Bounds on ground-state correlations in the ionic t–V model on the three-leg ladder at n = 1/2

Spinless fermions move on an infinite one-dimensional lattice with sites A, B, C, D, E and F in each cell. Each cell's bonds, with the far end's cell offset in brackets, are of four types:
  α (legs): A–D, C–F, D–A(1), F–C(1), with t = 1, V = 2
  β (legs): B–E, E–B(1), with t = 1, V = 2
  γ (rungs): A–B, B–C, with t = 0.5, V = 1
  δ (rungs): D–E, E–F, with t = 0.5, V = 1
Coordination numbers are 3 for A, C, D and F, and 4 for B and E.

  H = Σ_bonds [−t T_ij + V q_i q_j] + Σ_sites ε q_i,

with T_ij = c†_i c_j + h.c. and q_i = n_i − ½. Here ε = −1 on A, C and E; ε = 1 on B, D and F. There are n = 1/2 fermions per site, or 3 per cell, and e is the ground-state energy per site. What can be proved about ⟨q(A0) q(D0)⟩ and ⟨T(B0,E0)⟩ and about other local means, in any ground state averaged over the translations and point symmetries of H? Sites are named by position, so B1 is site B of cell 1.

Bounds and proved ranges are rounded outwards (lower ends down, upper ends up). Percentages and ratios come from the printed numbers.

Averaging also over the particle–hole symmetry changes none of the means bounded here. The state's expectation values (moments) have the given density, and obey four more kinds of constraint. Minimizing and maximizing a mean over all symmetric moments that do so is a semidefinite program, whose dual certifies the range.

Positivity: ⟨O†O⟩ ≥ 0 for every O on one bond, and for all linear combinations of the following. Operators are taken from windows: those of radius 0 to 4, counted in bonds, around the sites B0 E0 hold 2, 8, 14, 20 and 26 sites. The largest supplies c_i. That of radius 3 supplies n_i; c†_i c_j; c_i c_j; q_i c_j. Here a pair i, j is a bond. Adjoints are included. Positivity is also imposed for all O on the sites A0 B0 D0 E0 A1 B1. These involve 652 moments and give e ≥ −1.363252.

Energy: a ground state lies below every trial state. Uncorrelated sites, filled at random so as to minimize just the on-site terms, have energy −7/6. A Hartree–Fock state with about equal densities on equivalent sites gives e ≤ −1.361786. Matrix-product states of bond dimension 16 and 40 give e ≤ −1.362362 and −1.362455. So the moments' energy is held below −1.362455.

Stationarity: ⟨[H, O]⟩ = 0 for every number-conserving O. A search among O of low degree gave 22 independent equations with no new moments, raising the bound to −1.363223. Examples follow.
O = c†_i c_j − h.c., with i = D1, j = A1, gives after merging equivalent terms
  −2⟨q(A1)⟩ + 2⟨q(D1)⟩ + 2⟨T(A1,D1)⟩ − 0.5⟨T(A1,E1)⟩ + 0.5⟨T(B1,D1)⟩ − ⟨T(A1,A2)⟩ + ⟨T(D0,D1)⟩ − ⟨q(B1) T(A1,D1)⟩ + ⟨q(E1) T(A1,D1)⟩ + 2⟨q(A1) T(D1,A2)⟩ − 2⟨q(D0) T(A1,D1)⟩ = 0.
From the best trial state's unrounded means these terms are about −0.865, −0.865, 0.674, 0.018, 0.018, 0.055, 0.055, 0.150, 0.150, 0.305 and 0.305, which cancel to three decimals. Without stationarity, the moments found at the lowest and highest ⟨q(A0) q(D0)⟩ make it −0.15 and 0.15.
O = c†_i c_j − h.c., with i = B0, j = A0, gives after merging equivalent terms
  −⟨q(A0)⟩ + ⟨q(B0)⟩ + 2⟨T(A0,B0)⟩ − 0.5⟨T(A0,C0)⟩ − 2⟨T(A0,E0)⟩ + 2⟨T(B0,D0)⟩ + ⟨q(A0) T(B0,C0)⟩ − 4⟨q(D0) T(A0,B0)⟩ + 4⟨q(E0) T(A0,B0)⟩ = 0.
From the best trial state's unrounded means these terms are about −0.43, −0.44, 0.23, 0.002, 0.07, 0.07, 0.05, 0.22 and 0.23, which cancel to two decimals. Without stationarity, the moments found at the lowest and highest ⟨q(A0) q(D0)⟩ make it −0.05 and 0.06.
O = c†_i c_j − h.c., with i = E1, j = B1, gives after merging equivalent terms
  −2⟨q(B1)⟩ + 2⟨q(E1)⟩ + ⟨T(A1,E1)⟩ − ⟨T(B1,D1)⟩ − 2⟨T(B1,E1)⟩ − ⟨T(B1,B2)⟩ + ⟨T(E0,E1)⟩ − 2⟨q(A1) T(B1,E1)⟩ + 2⟨q(D1) T(B1,E1)⟩ + 2⟨q(B1) T(E1,B2)⟩ − 2⟨q(E0) T(B1,E1)⟩ = 0.
From the best trial state's unrounded means these terms are about 0.89, 0.89, −0.04, −0.04, −0.58, −0.04, −0.04, −0.25, −0.25, −0.27 and −0.27, which cancel to two decimals.

Stability: the state is a ground state of H − μN for some chemical potential μ, so ⟨O†[H − μN, O]⟩ ≥ 0. This is imposed for linear combinations of one-site operators from the window of radius 3. Particle–hole symmetry allows μ = 0, so they may add or remove particles. For Hermitian O it is the sum rule ⟨[O, [H, O]]⟩ ≥ 0:
  O = q(A0) gives 0.5⟨T(A0,B0)⟩ + 2⟨T(A0,D0)⟩ ≥ 0.

The table has the proved ranges as constraints are added, and then as some are weakened again.
constraints | ⟨q(A0) q(D0)⟩ | ⟨T(B0,E0)⟩ | seconds
single bonds and energy | −0.2500 to 0.0109 | −0.9982 to 1.0000 | 0.1
positivity and energy | −0.2208 to −0.2112 | 0.2604 to 0.3277 | 4
+ stationarity | −0.2167 to −0.2154 | 0.2884 to 0.2972 | 4
+ stability | −0.2167 to −0.2154 | 0.2884 to 0.2972 | 4
no energy ceiling | −0.2488 to −0.0904 | −0.1074 to 0.6095 | 4
no energy ceiling and no stability | −0.2500 to 0.2500 | −0.6340 to 0.6267 | 3
For ⟨T(B0,E0)⟩, stationarity narrows the range by 87%. With no ceiling it is 81 times as wide, and there stability cuts 43% of the range.

With all constraints, the proved ranges are these, beside uncertified values.
mean | bonds apart | proved range | best trial state | mean field
⟨T(B0,E0)⟩ | 1 | 0.2884 to 0.2972 | 0.2922 | 0.2903
⟨T(A0,D0)⟩ | 1 | 0.3347 to 0.3417 | 0.3368 | 0.3349
⟨q(A0) q(D0)⟩ | 1 | −0.2167 to −0.2154 | −0.2161 | −0.2160
⟨q(B0) q(E0)⟩ | 1 | −0.2203 to −0.2185 | −0.2196 | −0.2197

The ranges prove, for instance, ⟨T(A0,D0)⟩ > ⟨T(B0,E0)⟩ and ⟨q(A0) q(D0)⟩ > ⟨q(B0) q(E0)⟩. They exclude none of the mean-field values. The energy itself is known to 0.39% of the 0.195788 gained over the uncorrelated sites: −1.363223 ≤ e ≤ −1.362455.